Bottom of the lowest band, from local energies, in a tetragonal lattice with space group P4/nmm

A particle in the infinite continuum has H = −∇² + V, where

V = C₁ + 2 C₂
C₁ = sin x sin z + sin y sin z
C₂ = sin x sin y cos z

The coordinates are the phases bᵢ·r of the cell's reciprocal basis, so ∇² = ∂x² + ∂y² + 0.75∂z², with energies in units of ħ²b₁²/2m. Reciprocal vectors G = (h, j, l) have integer entries, and |G|² = h² + j² + 0.75l². Bound the least energy E₀, which is measured from V's mean.

Bounds are rounded outwards (lower ones down, upper ones up). Percentages come from the printed numbers.

Term by term V ≥ −(1×2 + 2×1) = −4, and subdividing the cell proves V ≥ v = −2.83. To improve on E₀ ≥ −2.83, write H = (∇ + ∇S)†·(∇ + ∇S) + ε, with S real and periodic. Here ε = V + ∇²S − |∇S|² is the local energy of exp(−S). The first term is nonnegative and annihilates exp(−S), so min ε ≤ E₀ ≤ max ε (Barta).

Build S from C₁ and C₂. Each symmetrized wave C below has −∇²C = tC, so its coefficient in ∇Cᵢ·∇Cⱼ is that in CᵢCⱼ times (tᵢ + tⱼ − t)/2.

wave | t | size at most
C₁ | 1.75 | 2
C₂ | 2.75 | 1
C₃ = sin x sin y | 2 | 1
C₄ = cos 2z | 3 | 1
C₅ = cos 2x + cos 2y | 4 | 2
C₆ = sin x sin 2z + sin y sin 2z | 4 | 2
C₇ = sin x sin y cos 2z | 5 | 1
C₈ = cos 2x cos 2z + cos 2y cos 2z | 7 | 2
C₉ = cos 2x cos 2y | 8 | 1
C₁₀ = cos 2x sin y sin 2z + sin x cos 2y sin 2z | 8 | 2
C₁₁ = cos 2x cos 2y cos 2z | 11 | 1

C₁² = 1/2 + C₃ − (1/2) C₄ − (1/4) C₅ − C₇ + (1/4) C₈, so |∇C₁|² = 7/8 + (3/4) C₃ − (1/8) C₄ + (1/16) C₅ + (3/4) C₇ − (7/16) C₈
C₁C₂ = (1/4) C₆ − (1/4) C₁₀, so ∇C₁·∇C₂ = (1/16) C₆ + (7/16) C₁₀
C₂² = 1/8 + (1/8) C₄ − (1/8) C₅ − (1/8) C₈ + (1/8) C₉ + (1/8) C₁₁, so |∇C₂|² = 11/32 + (5/32) C₄ − (3/32) C₅ + (3/32) C₈ − (5/32) C₉ − (11/32) C₁₁

For S = s₁C₁ + s₂C₂, ε has mean −0.875 s₁² − 0.34375 s₂², and its terms include C₁ times 1 − 1.75 s₁ and C₂ times 2 − 2.75 s₂.

The coefficients 4/7 and 8/11 would make ∇²S cancel V. Tuned for a term-by-term estimate, S = 0.34 C₁ + 0.72 C₂ gives
ε = −0.27935 + 0.405 C₁ + 0.02 C₂ − 0.0867 C₃ − 0.06655 C₄ + 0.041375 C₅ − 0.0306 C₆ − 0.0867 C₇ + 0.001975 C₈ + 0.081 C₉ − 0.2142 C₁₀ + 0.1782 C₁₁.
The waves add up to at most 1.9055 in size, so E₀ ≥ −2.185.

Tuned for the true minimum, S = 0.4 C₁ + 0.57 C₂ gives
ε = −0.251684375 + 0.3 C₁ + 0.4325 C₂ − 0.12 C₃ − 0.030765625 C₄ + 0.020459375 C₅ − 0.0285 C₆ − 0.12 C₇ + 0.039540625 C₈ + 0.050765625 C₉ − 0.1995 C₁₀ + 0.111684375 C₁₁.
At (π/2, π/2, π), ε ≈ −0.913, and subdivision proves −0.917 ≤ ε ≤ 0.74 everywhere.

Since min ε is concave in S, it can be maximized numerically, and then proved by subdivision. The listed waves join S in order of their terms' sizes in the last ε above. The shortfall is measured from the upper end of −0.47721 ≤ E₀ ≤ −0.47720, which Ritz's method and a Schur complement give in 757 fully symmetric functions (the ground state is positive, so it has that symmetry).

waves in S | rounded coefficients of C₁, C₂ | E₀ ≥ | relative shortfall | time
C₁ and C₂ | 0.40, 0.57 | −0.914 | 92% | 59 ms
+ C₃, C₁₀ | 0.44, 0.69 | −0.788 | 65% | 0.1 s
+ C₇, C₈, C₁₁ | 0.52, 0.67 | −0.658 | 38% | 2.2 s
+ C₄, C₅, C₆, C₉ | 0.49, 0.69 | −0.606 | 27% | 0.5 s
+ 11 more from the previous row's ε | 0.54, 0.68 | −0.513 | 7.5% | 0.8 s
+ 22 more from the previous row's ε | 0.56, 0.69 | −0.4868 | 2.0% | 2.4 s

Add one wave to C₁ and C₂ and optimize again, for six of the nine others. C₃ with a rounded coefficient of −0.021 gives E₀ ≥ −0.879 (removing 8.0% of the shortfall), C₆ with 0.0044 gives −0.887 (6.2%) and C₁₀ with −0.022 gives −0.792 (28%). C₇, C₈ and C₁₁ each remove little or nothing.

Second-order perturbation theory gives −1²×(1/2)/1.75 − 2²×(1/8)/2.75 ≈ −0.4675, which is provably too high, by about 2.0% of |E₀|.